The scattering parameter of the finite-range potential (1 − r)²(2 + r) in the d wave, bounded by its Born series

In the continuum in three dimensions, H = −∇² + g v(r) (ħ = 1, mass ½), with v(r) = (1 − r)²(2 + r) for r < 1 and v = 0 beyond. At zero energy and ℓ = 2 the radial function R approaches r² − a/r³. How tightly do N Born terms confine a at g = −52 and g = 1500, and what changes with ℓ = 3?

Bounds are rounded outwards (lower ones down, upper ones up), as is the limit on the eigenvalues x, but coefficients in formulas go to the nearest. Percentages, except shares of μ, come from the printed numbers.

Expand R/r² = Σ(−g)ⁿfₙ from the free solution f₀ = 1. Later orders are bounded and solve −fₙ₊₁″ − 6fₙ₊₁′/r = v fₙ with fₙ₊₁′(1) = −5fₙ₊₁(1). Then a = m₀g − m₁g² + m₂g³ − …, with mₙ = fₙ₊₁(1).

v f₀ = 2 − 3r + r³
f₁ = 1/25 − r²/7 + r³/8 − r⁵/50
m₀ = 3/1400 ≈ 0.002142857
v f₁ = 2/25 − 3r/25 − 2r²/7 + 503r³/700 − 3r⁴/8 − 32r⁵/175 + 37r⁶/200 − r⁸/50
f₂ = 1877/1960000 − r²/175 + r³/200 + r⁴/126 − 503r⁵/35000 + r⁶/176 + 8r⁷/3675 − 37r⁸/20800 + r¹⁰/7500
m₁ = 487/22522500 ≈ 0.00002162282
m₂ ≈ 2.874745×10⁻⁷, m₃ ≈ 4.172623×10⁻⁹, m₄ ≈ 6.261873×10⁻¹¹, m₅ ≈ 9.527443×10⁻¹³, m₆ ≈ 1.458223×10⁻¹⁴

These are moments of a positive measure μ on the eigenvalues x of the Birman–Schwinger kernel K = √v (−∇²)⁻¹ √v, and a = ∫ g dμ/(1 + gx). Here Tr K = 1/25 = 0.04 and Tr K² = 309/980000 ≈ 0.00031531, which exceeds each x², so 0 < x < 1/56. For g > −56, Jensen's inequality for dμ shows that (3g/1400)/(1 + 974g/96525) is below a for repulsion and above it for attraction. For x dμ it gives a ≤ 3g/1400 − (487g²/22522500)/(1 + 0.0132950g). For (1 − 56x)dμ, whose mean is (m₁ − 56m₂)/(m₀ − 56m₁) ≈ 0.00592744, it gives a ≥ 0.00139505g/(1 + 0.00592744g) + 0.000747811g/(1 + g/56). With m₀m₂ − m₁² ≈ 1.4847×10⁻¹⁰, m₀m₃ − m₁m₂ ≈ 2.7253×10⁻¹² and m₁m₃ − m₂² ≈ 7.5823×10⁻¹⁵, the two-point Gauss rule sharpens the first formula to (3g/1400 + 0.0000177115g²)/(1 + 0.0183560g + 0.0000510695g²). Decimals are shown rounded, while these formulas, the Born sums and the bounds use unrounded ones. The tables use such rules for N moments, fixing nodes at the ends of the range as needed (Radau, Lobatto), and gaps are relative to a as found by direct integration.

At g = −52 the sector has no bound state, since 52 < 56:
N | Born sum | lower | upper | gap
1 | −0.1114 | −1.56 | −0.111 | 405%
2 | −0.1699 | −0.930 | −0.234 | 194%
3 | −0.2103 | −0.650 | −0.300 | 98%
4 | −0.2408 | −0.537 | −0.346 | 53%
5 | −0.2646 | −0.428 | −0.3557 | 20%
6 | −0.2835 | −0.378 | −0.35789 | 5.6%
7 | −0.2985 | −0.3603 | −0.358086 | 0.62%
Direct integration (uncertified) gives −0.358109, so the four-term sum misses by 33% and the Gauss rule by 3.4%.

At g = 1500 the series diverges, its radius being below m₀/m₁ ≈ 99.10:
N | Born sum | lower | upper | gap
1 | 3.214 | 0.115 | 3.22 | 844%
2 | −45.44 | 0.199 | 1.47 | 345%
3 | 924.8 | 0.251 | 0.892 | 174%
4 | −20200 | 0.300 | 0.696 | 108%
5 | 455300 | 0.311 | 0.482 | 46%
6 | −1.040×10⁷ | 0.346 | 0.461 | 31%
7 | 2.388×10⁸ | 0.348 | 0.392 | 12%
Direct integration (uncertified) gives 0.368, so the upper bound has 83% of the slack at N = 4. The hard sphere's a ≤ 1 beats the upper bound up to N = 2.

With ℓ = 3, R approaches r³ − a/r⁴, R/r³ = Σ(−g)ⁿfₙ, f₀ = 1 and −fₙ₊₁″ − 8fₙ₊₁′/r = v fₙ with fₙ₊₁′(1) = −7fₙ₊₁(1):
v f₀ = 2 − 3r + r³
f₁ = 1/35 − r²/9 + r³/10 − r⁵/60
m₀ = 1/1260 ≈ 0.0007936508
v f₁ = 2/35 − 3r/35 − 2r²/9 + 59r³/105 − 3r⁴/10 − 13r⁵/90 + 3r⁶/20 − r⁸/60
f₂ = 11/23520 − r²/315 + r³/350 + r⁴/198 − 59r⁵/6300 + r⁶/260 + 13r⁷/8820 − r⁸/800 + r¹⁰/10200
m₁ = 101/26801775 ≈ 3.768407×10⁻⁶
m₂ = 1388/53469541125, m₃ ≈ 2.046532×10⁻¹⁰
Now Tr K = 1/35 ≈ 0.028571 and Tr K² = 1/8400 ≈ 0.00011905, so 0 < x < 1/91. For g > −91, 0.000629417g/(1 + 0.00311978g) + 0.000164234g/(1 + g/91) ≤ a ≤ g/1260 − (101g²/26801775)/(1 + 1388g/201495). At g = −52 that is −0.0590 ≤ a ≤ −0.05714, around the integrated −0.057789, a gap of 3.2% instead of 98%. The Gauss rule (g/1260 + 4.24096×10⁻⁶ g²)/(1 + 0.0100918g + 0.0000152099g²) gives a ≤ −0.057716. Numerically, the largest x is 1/113.1 instead of 1/65.03, and its share of μ 33% instead of 51%.